Bottom of the lowest band, from local energies, in a one-dimensional lattice with a centre of inversion

A particle in the infinite continuum has H = −∇² + V, where

V = −0.8 C₁ − 0.2 C₂
C₁ = cos x
C₂ = cos 5x

Here x is the position times the lattice's wave number b, and energies are in units of ħ²b²/2m. Bound the least energy E₀, which is measured from V's mean.

Bounds are rounded outwards (lower ones down, upper ones up). Percentages come from the printed numbers.

Term by term, V ≥ v = −(0.8×1 + 0.2×1) = −1. To improve on E₀ ≥ −1, write H = (∇ + ∇S)†·(∇ + ∇S) + ε, with S real and periodic. Here ε = V + ∇²S − |∇S|² is the local energy of exp(−S). The first term is nonnegative and annihilates exp(−S), so min ε ≤ E₀ ≤ max ε (Barta).

Build S from C₁ and C₂. Each symmetrized wave C below has −∇²C = tC, so its coefficient in ∇Cᵢ·∇Cⱼ is that in CᵢCⱼ times (tᵢ + tⱼ − t)/2.

wave | t | size at most
C₁ | 1 | 1
C₂ | 25 | 1
C₃ = cos 2x | 4 | 1
C₄ = cos 4x | 16 | 1
C₅ = cos 6x | 36 | 1
C₆ = cos 10x | 100 | 1

C₁² = 1/2 + (1/2) C₃, so |∇C₁|² = 1/2 − (1/2) C₃
C₁C₂ = (1/2) C₄ + (1/2) C₅, so ∇C₁·∇C₂ = (5/2) C₄ − (5/2) C₅
C₂² = 1/2 + (1/2) C₆, so |∇C₂|² = 25/2 − (25/2) C₆

For S = s₁C₁ + s₂C₂, ε has mean −0.5 s₁² − 12.5 s₂², and its terms include C₁ times −0.8 − s₁ and C₂ times −0.2 − 25 s₂.

The coefficients −0.8 and −0.008 would make ∇²S cancel V. Tuned for a term-by-term estimate, S = −0.46 C₁ − 0.008 C₂ gives
ε = −0.1066 − 0.34 C₁ + 0.1058 C₃ − 0.0184 C₄ + 0.0184 C₅ + 0.0008 C₆.
The waves add up to at most 0.4834 in size, so E₀ ≥ −0.590.

Tuned for the true minimum, S = −0.51 C₁ − 0.008 C₂ gives
ε = −0.13085 − 0.29 C₁ + 0.13005 C₃ − 0.0204 C₄ + 0.0204 C₅ + 0.0008 C₆.
Subdivision proves −0.330 ≤ ε ≤ 0.30 everywhere.

Since min ε is concave in S, it can be maximized numerically, and then proved by subdivision. The listed waves join S in order of their terms' sizes in the last ε above. The shortfall is measured from the upper end of −0.2623277 ≤ E₀ ≤ −0.2623276, which Ritz's method and a Schur complement give in 55 fully symmetric functions (the ground state is positive, so it has that symmetry).

waves in S | rounded coefficients of C₁, C₂ | E₀ ≥ | relative shortfall | time
C₁ and C₂ | −0.50, −0.008 | −0.3274 | 25% | 5 ms
+ C₃, C₄ | −0.66, −0.006 | −0.2749 | 4.8% | 11 ms
+ C₅, C₆ | −0.67, −0.007 | −0.2700 | 2.9% | 15 ms
+ 6 more from the previous row's ε | −0.71, −0.008 | −0.262342 | 0.0055% | 34 ms

Add one wave to C₁ and C₂ and optimize again. C₃ with a rounded coefficient of 0.028 gives E₀ ≥ −0.3102 (removing 26% of the shortfall) and C₅ with 0.00035 gives −0.3208 (10%). C₄ and C₆ each remove little or nothing.

Second-order perturbation theory gives −0.8²×(1/2)/1 − 0.2²×(1/2)/25 ≈ −0.3208, which is provably too low, by about 22% of |E₀|.